Low levels of a sum of two powers, bounded by tangent power laws

In the continuum in three dimensions, H = −∇² + V(r) (ħ = 1, mass ½), with V(r) = r² − 4/r^(3/2). A level (n,ℓ) has n radial nodes and angular momentum ℓ. Bound (0,0), (0,1), (1,0), (0,2), (1,1), (0,3), (1,2), (0,4) and (2,1), with errors relative to each level's kinetic energy.

Bounds are rounded outwards (lower ones down, upper ones up). Errors and gaps come from the printed numbers.

Here V′ = 6/r^(5/2) + 2r is positive, and V″ = 2 − 15/r^(7/2). If V is a convex function of h(r), each tangent c + a h lies below V and bounds every level from below, by min–max. Concavity gives upper bounds. Any contact radius t is valid. The tables round the best t, and give the tangent's a and c, the level in the potential a h, and the bound that results. Errors are measured from the middle of the node count's intervals, in the last table.

For h = r², rV″ − V′ = −21/r^(5/2) is negative, so V is concave in h. Then a = 3/t^(7/2) + 1 and c = −7/t^(3/2). The oscillator gives E ≤ c + M√a, with M = 4n + 2ℓ + 3. This is best where t³V′ = 6√t + 2t⁴ equals 0.5M².
level | M | t | a | c | level of a h | upper | error
(0,0) | 3 | 0.53 | 28.68 | −18.1 | 16.1 | −2 | 33%
(0,1) | 5 | 1.3 | 2.1976 | −4.723 | 7.412 | 2.69 | 27%
(1,0) | 7 | 1.7 | 1.468 | −3.16 | 8.48 | 5.4 | 63%
(0,2) | 7 | 1.7 | 1.4683 | −3.158 | 8.482 | 5.33 | 11%
(1,1) | 9 | 2 | 1.2652 | −2.475 | 10.123 | 7.65 | 29%
(0,3) | 9 | 2 | 1.2652 | −2.475 | 10.123 | 7.65 | 5.2%
(1,2) | 11 | 2.3 | 1.1626 | −2.007 | 11.861 | 9.86 | 14%
(0,4) | 11 | 2.3 | 1.1626 | −2.007 | 11.861 | 9.86 | 3.0%
(2,1) | 13 | 2.5 | 1.1214 | −1.771 | 13.767 | 12.00 | 23%

For h = −1/r^(3/2), rV″ + 5V′/2 = 7r is positive, so V is convex in h. Then a = 4 + 4t^(7/2)/3 and c = 7t²/3. By scaling, E ≥ c + ε a⁴, where ε is a node-count bound for −∇² − 1/r^(3/2).
level | ε | t | a | c | level of a h | lower | error
(0,0) | −0.29863 | 0.056 | 4.000055 | 0.0073 | −76.4535 | −76.447 | 0.0075%
(0,1) | −0.0026538 | 0.88 | 4.852 | 1.807 | −1.471 | 0.33 | 16%
(1,0) | −0.011156 | 0.47 | 4.095 | 0.515 | −3.137 | −2.63 | 6.4%
(0,2) | −0.00019705 | 1.46 | 9.014 | 4.974 | −1.301 | 3.67 | 25%
(1,1) | −0.00043492 | 1.3 | 7.340 | 3.943 | −1.262 | 2.68 | 49%
(0,3) | −0.000032362 | 1.81 | 14.637 | 7.644 | −1.485 | 6.15 | 24%
(1,2) | −0.000055882 | 1.7 | 12.54 | 6.743 | −1.382 | 5.36 | 56%
(0,4) | −0.0000080925 | 2.1 | 21.894 | 10.290 | −1.859 | 8.43 | 21%
(2,1) | −0.00011355 | 1.57 | 10.465 | 5.751 | −1.362 | 4.38 | 71%

A validated node count gives the true levels. They are shown with the gap between the best bounds above, the uncertified kinetic energy and mean radius, and the local power 1 + rV″/V′ there:
level | E between | envelope gap | ⟨T⟩ | ⟨r⟩ | power
(0,0) | −76.4299 and −76.4298 | 33% | 229 | 0.115 | −1.50
(0,1) | 1.193 and 1.194 | 43% | 5.49 | 1.05 | −0.51
(1,0) | −1.900 and −1.899 | 70% | 11.5 | 0.838 | −0.97
(0,2) | 4.827 and 4.828 | 36% | 4.57 | 1.58 | 0.68
(1,1) | 5.822 and 5.823 | 78% | 6.41 | 1.69 | 0.87
(0,3) | 7.381 and 7.382 | 29% | 5.20 | 1.92 | 1.18
(1,2) | 8.989 and 8.990 | 70% | 6.44 | 2.03 | 1.30
(0,4) | 9.681 and 9.682 | 24% | 6.04 | 2.18 | 1.43
(2,1) | 10.119 and 10.120 | 94% | 8.08 | 2.14 | 1.39

Of the eight steps between these levels in order of energy, the envelopes prove (0,1) < (0,2). Concavity in r² itself (Baumgartner–Grosse–Martin) puts (1,0) below (0,2), (1,1) below (0,3) and (1,2) below (0,4), in fact by 6.7, 1.6 and 0.69.